Frustrating spins 3/2 on a ring of 6 with one edge capped

All 7 sites have spin s = 3/2. H = Σ J Sᵢ·Sⱼ over 8 bonds:
J = 3 on 1–2, 1–6, 2–3, 3–4, 4–5, 5–6
J = 2 on 2–7
J = x on 1–7
As x rises from 0, bound the first point x* at which the ground state's total spin changes.

Bounds are rounded outwards (lower ones down, upper ones up), and the intercepts and slopes of the states' lines are rounded up. Percentages come from the printed bounds.

Write H = A + xB. For x ≤ 0, Lieb–Mattis applies to the sublattices {1,3,5,7} and {2,4,6}, of spins 4×3/2 = 6 and 3×3/2 = 9/2, so S = 3/2. Let E be the lowest energy with S = 3/2, and F that of the other 10 sectors. Certified diagonalization (0.1 s) gives, at x = 0:
S | multiplets | energy ≥ | slope ⟨B⟩ ≤
1/2 | 210 | −52.302 | 0.209
3/2 | 364 | −55.877 | 2.013
5/2 | 426 | −52.388 | 1.864
7/2 | 400 | −47.103 | 1.789
9/2 | 315 | −39.858 | 1.777
The 6 sectors left out have energy ≥ −30.578.

Split B into solvable pieces:
  S₁·S₇ ≥ −(3/2)×(3/2 + 1) = −3.75
So B ≥ −3.75. By Weyl, F ≥ −52.388 − 3.75x while E's state at x = 0 gives E ≤ −55.876 + 2.013x, so x* ≥ 3.488/5.763 ≥ 0.605.

E and F are concave, so they lie above their chords and below their states' lines ⟨A⟩ + x⟨B⟩. The spin holds while one of E's lines is under F's chords, and has changed once one of F's lines is under E's chords. A coarse scan first finds the spin changed at x = 2, so start there.
x = 2: E ≥ −53.188 with line −52.035 − 0.576x, and F ≥ −53.501 (S = 1/2) with line −50.938 − 1.28x.
  −55.876 + 2.013x minus F's chord is −3.488 at 0 and 1.651 at 2, so x* ≥ 2×3.488/5.139 ≥ 1.35.
  −50.938 − 1.28x minus E's chord is 4.939 at 0 and −0.31 at 2, so x* ≤ 2×4.939/5.249 ≤ 1.89.
x = 1.5: E ≥ −53.322 with line −54.791 + 0.981x, and F ≥ −52.942 (S = 1/2) with line −51.506 − 0.956x.
  [0, 1.5] is safe: at worst, at 1.5, −53.319 < −52.942.
  −54.791 + 0.981x minus F's chord is −0.3775 at 1.5 and 0.672 at 2, so x* ≥ 1.5 + 0.5×0.3775/1.0495 ≥ 1.67.
  −50.938 − 1.28x minus E's chord is 0.464 at 1.5 and −0.31 at 2, so x* ≤ 1.5 + 0.5×0.464/0.774 ≤ 1.80.
x = 1.75: E ≥ −53.156 with line −53.688 + 0.305x, and F ≥ −53.201 (S = 1/2) with line −51.246 − 1.116x.
  −53.688 + 0.305x minus F's chord is −0.2885 at 1.5 and 0.04675 at 1.75, so x* ≥ 1.5 + 0.25×0.2885/0.33525 ≥ 1.715.
  −51.246 − 1.116x minus E's chord is 0.402 at 1.5 and −0.043 at 1.75, so x* ≤ 1.5 + 0.25×0.402/0.445 ≤ 1.726.
x = 1.72: E ≥ −53.1658 with line −53.8543 + 0.4004x, and F ≥ −53.1674 (S = 1/2) with line −51.2799 − 1.0973x.
  −53.8543 + 0.4004x minus F's chord is −0.3117 at 1.5 and 0.001788 at 1.72, so x* ≥ 1.5 + 0.22×0.3117/0.313488 ≥ 1.7187.
  −51.2799 − 1.0973x minus E's chord is 0.39615 at 1.5 and −0.001456 at 1.72, so x* ≤ 1.5 + 0.22×0.39615/0.397606 ≤ 1.7192.

So 1.7187 ≤ x* ≤ 1.7192. The width is 0.029% of the lower end, and Weyl's bound reached 35% of that end. To first order in x, S = 1/2 would cross at (−52.302 + 55.877)/(2.013 − 0.209) ≈ 1.98. Classical spins start to cant near 1.29. Further diagonalization finds a ground state with S = 1/2 at x = 1.73, 2 and 3; S = 3/2 at x = 4, 6, 10 and 20.